Which of P, Q, G, T1 and T2 are needed: one C–C σ bond and two C–O π bonds of pyruvic acid with its O3–C2–C4–O5 dihedral at 60°

Pyruvic acid (C₃H₄O₃, SMILES CC(=O)C(=O)O, with its heavy atoms numbered from the left), turned about its C2–C4 bond so that the dihedral O3–C2–C4–O5 is 60° (from 143°). Bond lengths in Å: C2–O3, C4–O5 1.20; C2–C4 1.54. We keep 6 electrons in 6 delocalized RHF/6-31G orbitals, named by their main parts, and freeze the other 40. Filled in the mean field: 1 = σ(C2–C4), 2 = π(C4–O5) − π(C2–O3), 3 = π(C4–O5) + π(C2–O3). Empty: 4 = π*(C4–O5) − π*(C2–O3), 5 = π*(C4–O5) + π*(C2–O3), 6 = σ*(C2–C4).

H = Σ h_pq E_pq + ½ Σ (pq|rs)(E_pq E_rs − δ_qr E_ps), where E_pq = a_p†a_q + b_p†b_q, and a and b annihilate up and down electrons. Our bounds are for this finite model, defined by these rounded integrals, with h_pq = h_qp, (pq|rs) = (qp|rs) = (rs|pq) and all others zero. Repulsion integrals under 8 were replaced by their mean field. All energies are in millihartree.
h11 = −2955, h22 = −2266, h33 = −2209, h44 = −1989, h55 = −1951, h66 = −1994, h16 = 9, h23 = −13, h24 = −129, h25 = −26, h34 = 32, h35 = −116, h45 = −9
(11|11) = 709, (11|22) = 361, (11|33) = 344, (11|44) = 431, (11|55) = 446, (11|66) = 637, (22|22) = 420, (22|33) = 363, (22|44) = 375, (22|55) = 368, (22|66) = 365, (33|33) = 422, (33|44) = 370, (33|55) = 374, (33|66) = 359, (44|44) = 397, (44|55) = 403, (44|66) = 432, (55|55) = 417, (55|66) = 452, (66|66) = 623
(12|12) = 16, (13|13) = 8, (14|14) = 32, (15|15) = 24, (16|16) = 154, (23|23) = 161, (24|24) = 88, (25|25) = 68, (26|26) = 10, (34|34) = 81, (35|35) = 82, (36|36) = 9, (45|45) = 153, (46|46) = 22, (56|56) = 28
(11|16) = −12, (11|24) = 98, (11|25) = 17, (11|34) = −18, (11|35) = 88, (11|45) = 8, (22|16) = −27, (22|23) = 74, (22|24) = −38, (22|25) = −24, (22|34) = −25, (22|35) = −23, (22|45) = 55, (33|16) = 29, (33|23) = −61, (33|24) = −37, (33|25) = 8, (33|34) = 34, (33|35) = −41, (33|45) = −62, (44|24) = 15, (44|35) = 13, (55|23) = −13, (55|24) = 31, (55|35) = 29, (55|45) = −12, (66|23) = −14, (66|24) = 85, (66|25) = 12, (66|34) = −16, (66|35) = 81
(12|14) = 22, (12|36) = −9, (12|56) = −19, (13|15) = 13, (13|46) = −12, (14|36) = −14, (14|56) = −28, (15|26) = −14, (15|46) = −22, (16|23) = −65, (16|25) = −41, (16|34) = −25, (16|35) = 9, (16|45) = −103, (23|24) = −19, (23|25) = −41, (23|34) = −66, (23|45) = 137, (24|25) = 27, (24|35) = 77, (25|34) = 67, (26|46) = 13, (34|35) = −34, (34|45) = −25, (36|56) = 13

We want the energy E of the lowest singlet to within 3. In which order should the standard conditions be added, and which make others redundant? The variational 2-RDM (two-electron reduced density matrix) lower bound, or bootstrap, is a semidefinite program. Its unknowns are the one- and two-body moments (expectation values), and it minimizes ⟨H⟩ under conditions that the true state meets. The moments that it finds, the minimizer, need not be those of any state. They can be taken real, and averaged over spin rotations and the changes of orbitals' signs that leave H unchanged. They obey the sum rules ⟨N⟩ = 6, ⟨E_pq N⟩ = 6⟨E_pq⟩ and ⟨S²⟩ = 0, with ⟨b_p†a_q S₊⟩ = 0 since S₊ = Σ a_p†b_p annihilates a singlet. The usual conditions are ⟨O†O⟩ ≥ 0 for every O that removes two electrons (the P condition), adds two (Q) or moves one (G), and each splits into a singlet and a triplet block by the spin of O. We start with P alone. We leave aside doublet T2, which is by far the largest block. At each step we try several further conditions, and keep the cheapest that meets the target, or else the cheapest that gains at least two thirds as much as the best.

For orbital 1, say, α1 = a1†a1, β1 = b1†b1, α1′ = 1 − α1, n1 = E11, m1 = 2 − n1, S1 is its spin, and z1, s1 and d1 project on zero, single and double occupation. A configuration lists the number of electrons in each orbital. The upper bound comes from a trial state, here the lowest singlet eigenvector, at −9480.901. Its main configurations, with their weights rounded down, are 222000 92.6%, 211110 2.4%, 220200 1.0%, 202200 0.89%, 220020 0.66%, 022002 0.57%. Numbers are computed in floating point unless they are called proved. Proved bounds are rounded outwards. Unproved energies and gains can be off by 1 in their last digit, as we round them so that they add up. Working uses the printed numbers, an expectation value given without working uses the unrounded moments, and a 0 may be a small number rounded.

Step 1. P alone gives −10968.466, which leaves a gap of 1487.565. We show a few of the moments, rounded, in units of 10⁻³. We mostly pick ones that differ a lot from the trial state's, or that a test below depends on.
moment | meaning | trial state | minimizer
m1 | holes in σ(C2–C4) | 16 | −812
m3 | holes in orbital 3 | 69 | 1799
z1 | σ(C2–C4) empty | 7 | −1812
m1m2 | holes in σ(C2–C4) times holes in orbital 2 | 3 | 5345
S1·S2 | spin correlation of σ(C2–C4) and orbital 2 | −1 | −1773
E42 | an electron from orbital 2 to orbital 4 | 53 | −911
E61E32 | electrons from σ(C2–C4) to σ*(C2–C4) and from orbital 2 to orbital 3 | −3 | 2674
Against the trial state, the minimizer changes the terms of H that move no electrons by −557.46. Among the others, it saves most on moving an electron from orbital 2 to orbital 4 (−614.60), then two electrons from σ(C2–C4) and orbital 2 to orbital 3 and σ*(C2–C4) (−347.99).

To find the numbered tests, we scan thousands of simple inequalities at the minimizer, and pick a few that it breaks, favouring short ones with a large estimated gain.

(1) This tests the spins and occupations of σ(C2–C4) with the G operators u = α1 and v = β1′.
⟨u†u⟩ = ⟨α1⟩ = ⟨1 − ½ m1⟩ = 1000 − ½(−812) = 1406
⟨v†v⟩ = ⟨β1′⟩ = ⟨½ m1⟩ = ½(−812) = −406, which is already impossible
⟨u†v⟩ = ⟨β1′ − α1′β1′⟩ = ⟨½ m1 − z1⟩ = ½(−812) − (−1812) = 1406
For O = u − v, ⟨O†O⟩ = 1406 + (−406) − 2(1406) = −1812, which is impossible. The trial state gives 997.

(2) X = α6 − α1′ − β1′ takes integer values, so X(X − 1) ≥ 0.
⟨½X(X − 1)⟩ = ⟨α1′ + β1′ + α1′β1′ − α1′α6 − β1′α6⟩ = −406 + (−406) + (−1812) − 94 − 94 = −2812, which is impossible. The trial state gives 8.9.

Erdahl's T1 condition is ⟨O†O + OO†⟩ ≥ 0 for any sum O of products of three annihilators. The three-body terms cancel. T2 is like T1, but for products of a creator followed by two annihilators. Doublet or quartet limits O to that spin.
A condition's cost is its number of Lagrange multipliers: one for an equation or inequality, and r(r + 1)/2 for each spin block with r rows, which makes 2034 for P, Q and G. Its least eigenvalue is that of its matrix at the current minimizer, in the moments' units, with a row for each distinct product of operators. Its gain is the rise in the bound when we add it and solve again.
condition | cost | least eigenvalue | gain
singlet Q | 231 | −1911 | 1140.835
triplet Q | 120 | −500 | 369.847
singlet G | 666 | −5821 | 1463.351
triplet G | 666 | −2911 | 1166.006
doublet T1 | 2485 | −1955 | 1469.022
quartet T1 | 210 | −500 | 376.649
quartet T2 | 4095 | −2911 | 1458.165
We keep singlet Q, and the gap falls to 346.730.

Step 2.
moment | meaning | trial state | minimizer
m3 | holes in orbital 3 | 69 | 388
n5 | electrons in orbital 5 | 57 | 362
E53m1 | an electron from orbital 3 to orbital 5, times holes in σ(C2–C4) | 1 | 1017
E23E54 | electrons from orbital 3 to orbital 2 and from orbital 4 to orbital 5 | −56 | −858
E51E13 | electrons from σ(C2–C4) to orbital 5 and from orbital 3 to σ(C2–C4) | 0 | 1023
With K = n4 + n5 + n6 electrons excited, ⟨K(K − 1)⟩/⟨K⟩ would be 1 for double excitations alone. It is 1.05 in the trial state and 1.31 in the minimizer, whose excitations come in larger bunches.

(3) This tests the amplitude for moving an electron from orbital 3 to orbital 5 with the T1 operators u = a1a3b6, v = a1a5b6 and w = a1b5a6, writing (u,v) for ⟨u†v + vu†⟩.
(u,u) = ⟨α1α3β6 + α1′α3′β6′⟩ = ⟨½ n6 + ¼ m1m3 − ¼ m1n6 − ¼ m3n6 + ⅓ S1·S3 − ⅓ S1·S6 − ⅓ S3·S6⟩ = ½(158) + ¼(220) − ¼(308) − ¼(34) + ⅓(−35) − ⅓(2) − ⅓(56) = 17.5
(v,v) = ⟨α1α5β6 + α1′α5′β6′⟩ = ⟨½ m1 − ¼ m1n5 − ¼ m1n6 + ¼ n5n6 + ⅓ S1·S5 − ⅓ S1·S6 − ⅓ S5·S6⟩ = ½(158) − ¼(274) − ¼(308) + ¼(81) + ⅓(−3) − ⅓(2) − ⅓(−54) ≈ −29.9, which is already impossible
(w,w) = ⟨α1β5α6 + α1′β5′α6′⟩ = ⟨½ m1 − ¼ m1n5 − ¼ m1n6 + ¼ n5n6 − ⅓ S1·S5 + ⅓ S1·S6 − ⅓ S5·S6⟩ = ½(158) − ¼(274) − ¼(308) + ¼(81) − ⅓(−3) + ⅓(2) − ⅓(−54) ≈ −26.6, which is already impossible
(u,v) = ⟨−a5†a3α1′ + a5†a3β6⟩ = ⟨−⅙ E53m1 + ⅓ E53n6 − ⅙ E51E13 + ⅙ E63E56⟩ = −⅙(1017) + ⅓(−53) − ⅙(1023) + ⅙(28) = −353
(u,w) = ⟨−a6†b5†b6a3⟩ = ⟨−⅙ E53n6 − ⅓ E63E56⟩ = −⅙(−53) − ⅓(28) = −0.5
(v,w) = ⟨−a5†b6†b5a6⟩ = ⟨⅔ S5·S6⟩ = ⅔(−54) = −36
For O = 2u + 2v + w, (O,O) = 4(17.5) + 4(−29.9) + (−26.6) + 8(−353) + 4(−0.5) + 4(−36) ≈ −3046, which is impossible. The trial state gives 8.5.

(4) This tests the amplitude for moving an electron from orbital 3 to orbital 5 with the Q operators u = b1†b3† and v = b1†b5†.
⟨u†u⟩ = ⟨β1′β3′⟩ = ⟨¼ m1m3 + ⅓ S1·S3⟩ = ¼(220) + ⅓(−35) ≈ 43
⟨v†v⟩ = ⟨β1′β5′⟩ = ⟨½ m1 − ¼ m1n5 + ⅓ S1·S5⟩ = ½(158) − ¼(274) + ⅓(−3) = 9.5
⟨u†v⟩ = ⟨−b5†b3β1′⟩ = ⟨−⅙ E53m1 − ⅙ E51E13⟩ = −⅙(1017) − ⅙(1023) = −340
For O = u + v, ⟨O†O⟩ = 43 + 9.5 + 2(−340) = −627.5, which is impossible. The trial state gives 7.5.

condition | cost | least eigenvalue | gain
triplet Q | 120 | −342 | 210.228
singlet G | 666 | −1102 | 336.098
triplet G | 666 | −191 | 206.717
doublet T1 | 2485 | −549 | 338.169
quartet T1 | 210 | −380 | 282.322
quartet T2 | 4095 | −659 | 338.649
We keep quartet T1, and the gap falls to 64.408.

Step 3.
moment | meaning | trial state | minimizer
z1 | σ(C2–C4) empty | 7 | 34
m2m3 | holes in orbital 2 times holes in orbital 3 | 28 | 123
m2n5 | holes in orbital 2 times electrons in orbital 5 | 51 | 163
E61² | a pair from σ(C2–C4) to σ*(C2–C4) | −156 | −359
E61E52 | electrons from σ(C2–C4) to σ*(C2–C4) and from orbital 2 to orbital 5 | 67 | 522
⟨K(K − 1)⟩/⟨K⟩ is 3.16, against 1.05 in the trial state.

(5) This tests the amplitude for moving two electrons from σ(C2–C4) and orbital 2 to orbital 5 and σ*(C2–C4) with the T2 operators u = b1†a1a5, v = b1†a2a6 and w = b6†a1a2.
(u,u) = ⟨α1β1′α5 + α1′β1α5′⟩ = ⟨½ m1 − z1 + ⅔ S1·S5⟩ = ½(52) − 34 + ⅔(4) ≈ −5.3, which is already impossible
(v,v) = ⟨β1′α2α6 + β1α2′α6′⟩ = ⟨½ m2 − ¼ m1m2 + ¼ m1n6 − ¼ m2n6 + ⅓ S1·S2 + ⅓ S1·S6 + ⅓ S2·S6⟩ = ½(89) − ¼(71) + ¼(104) − ¼(75) + ⅓(−3) + ⅓(0) + ⅓(7) ≈ 35
(w,w) = ⟨α1α2β6′ + α1′α2′β6⟩ = ⟨1 − ½ m1 − ½ m2 − ½ n6 + ¼ m1m2 + ¼ m1n6 + ¼ m2n6 + ⅓ S1·S2 + ⅓ S1·S6 + ⅓ S2·S6⟩ = 1000 − ½(52) − ½(89) − ½(52) + ¼(71) + ¼(104) + ¼(75) + ⅓(−3) + ⅓(0) + ⅓(7) ≈ 967
(u,v) = ⟨a2†a6†a5a1⟩ = ⟨⅙ E21E65 − ⅙ E61E25⟩ = ⅙(−45) − ⅙(42) = −14.5
(u,w) = ⟨−a5†b6†b1a2⟩ = ⟨−⅙ E51E62 − ⅓ E61E52⟩ = −⅙(−263) − ⅓(522) ≈ −130
(v,w) = ⟨a6†b6†b1a1⟩ = ⟨½ E61²⟩ = ½(−359) = −179.5
For O = 6u + 4v + w, (O,O) = 36(−5.3) + 16(35) + 967 + 48(−14.5) + 12(−130) + 8(−179.5) ≈ −2356, which is impossible. The trial state gives 908.

(6) An odd number of electrons in orbital 4 leaves a net spin. With Y = n4 − 1 and T = 2 S1 − S4, Y + 2Tz is odd, so its square is at least 1, and averaging over rotations gives 3Y² + 4T² ≥ 3.
⟨Y²⟩ = ⟨1 − n4 + 2 d4⟩ = 1000 − 90 + 2(40) = 990
⟨T²⟩ = ⟨3 s1 + ¾ s4 − 4 S1·S4⟩ = 3(−16) + ¾(10) − 4(11) = −84.5
⟨3Y² + 4T² − 3⟩ = 3(990) + 4(−84.5) − 3000 = −368, which is impossible. The trial state gives 37.

condition | cost | least eigenvalue | gain
triplet Q | 120 | −2.3 | 0.434
singlet G | 666 | −211 | 55.004
triplet G | 666 | −24 | 9.609
doublet T1 | 2485 | −90 | 56.360
quartet T2 | 4095 | −94 | 57.023
The last addition has cut the gain of triplet Q from 210.228 to 0.434. We keep singlet G, and the gap falls to 9.404.

Step 4. The unit is now 10⁻⁴.
moment | meaning | trial state | minimizer
m1n4 | holes in σ(C2–C4) times electrons in orbital 4 | 33 | 456
m1n5 | holes in σ(C2–C4) times electrons in orbital 5 | 35 | 377
n4n5 | electrons in orbital 4 times electrons in orbital 5 | 328 | 621
n4n6 | electrons in orbital 4 times electrons in σ*(C2–C4) | 22 | 457
E61² | a pair from σ(C2–C4) to σ*(C2–C4) | −1561 | −2103
Against the trial state, the minimizer changes the terms of H that move no electrons by +6.15. Among the others, it saves most on moving a pair from σ(C2–C4) to σ*(C2–C4) (−8.34), then two electrons from σ(C2–C4) and orbital 3 to orbital 4 and σ*(C2–C4) (−4.10), then two electrons from σ(C2–C4) and orbital 2 to orbital 5 and σ*(C2–C4) (−3.76).
⟨K(K − 1)⟩/⟨K⟩ is 2.44, against 1.05 in the trial state.

(7) An orbital that is empty or doubly occupied acts as a spin ½ (Anderson's pseudospin), which adding a pair flips. W = ¼[(n4 − 1)(n5 − 1) + (E45² + E54²)] is a product of the pseudospins of orbitals 4 and 5. It is ¼ or −¾ if neither is singly occupied, and otherwise 0. So W ≤ ¼(1 − s5).
⟨¼(1 − s5) − W⟩ = ⟨¼ n4 + ½ d5 − ¼ n4n5 − ½ E54²⟩ = ¼(733) + ½(136) − ¼(621) − ½(298) = −53, which is impossible. The trial state gives 14.3.

(8) This tests the amplitude for moving two electrons from σ(C2–C4) and orbital 2 to orbital 5 and σ*(C2–C4) with the T1 operators u = a1b5a6, v = b1a5a6 and w = a1b1a2.
(u,u) = ⟨α1β5α6 + α1′β5′α6′⟩ = ⟨½ m1 − ¼ m1n5 − ¼ m1n6 + ¼ n5n6 − ⅓ S1·S5 + ⅓ S1·S6 − ⅓ S5·S6⟩ = −6, which is already impossible
(v,v) = ⟨β1α5α6 + β1′α5′α6′⟩ = ⟨½ m1 − ¼ m1n5 − ¼ m1n6 + ¼ n5n6 − ⅓ S1·S5 − ⅓ S1·S6 + ⅓ S5·S6⟩ = −12, which is already impossible
(w,w) = ⟨α1β1α2 + α1′β1′α2′⟩ = ⟨1 − m1 − ½ m2 + z1 + ½ m1m2⟩ = 9765
(u,v) = ⟨−a1†b5†b1a5⟩ = ⟨⅔ S1·S5⟩ = 19
(u,w) = ⟨a6†b5†b1a2⟩ = ⟨⅓ E51E62 + ⅙ E61E52⟩ = 556
(v,w) = ⟨−a5†a6†a2a1⟩ = ⟨−⅙ E51E62 + ⅙ E61E52⟩ = −98
For O = 19u − 9v − w, (O,O) = 361(−6) + 81(−12) + 9765 − 342(19) − 38(556) + 18(−98) = −22763, which is impossible. The trial state gives 8718.

condition | cost | least eigenvalue | gain
triplet Q | 120 | 0 | 0.000
triplet G | 666 | −233 | 4.883
doublet T1 | 2485 | −182 | 8.112
quartet T2 | 4095 | −200 | 7.829
We keep doublet T1, and the gap falls to 1.292.

That meets the target. Have later blocks made earlier ones redundant? We try without each, as long as one of P, Q and G stays whole to keep the moments bounded.
without | cost saved | gap
singlet Q | 231 | 1.963
quartet T1 | 210 | 1.309
singlet G | 666 | 8.048
doublet T1 | 2485 | 9.404
We drop singlet Q, the most costly that the target can spare.

without | cost saved | gap
quartet T1 | 210 | 1.963
singlet G | 666 | 18.387
doublet T1 | 2485 | 20.320
We drop quartet T1.

without | cost saved | gap
singlet G | 666 | 18.543
doublet T1 | 2485 | 24.214
The target needs each of these.

T2′ extends T2 by letting each of its two squares add its own single annihilators, on any of the same orbitals, to O.
We are left with singlet P, triplet P, singlet G and doublet T1, which cost 3502 and leave 1.963. For comparison, P, Q and G leave 4.857, and all nine blocks leave 0.588. Adding all of T2′ to those, at a cost of 30201, would leave 0.059.

For the conditions that we kept, the Lagrange multipliers write H as a constant plus terms with nonnegative expectation values (a sum-of-squares certificate, too long to print). Rounding them and the trial state, checking in exact arithmetic and rounding the result outwards proves −9482.865 ≤ E ≤ −9480.901.
Evaluating the certificate in the trial state shows where the remaining gap is, rounded so as to add up: 0.117 in singlet P, 0.537 in singlet G and 1.309 in doublet T1. The other condition has under 0.001.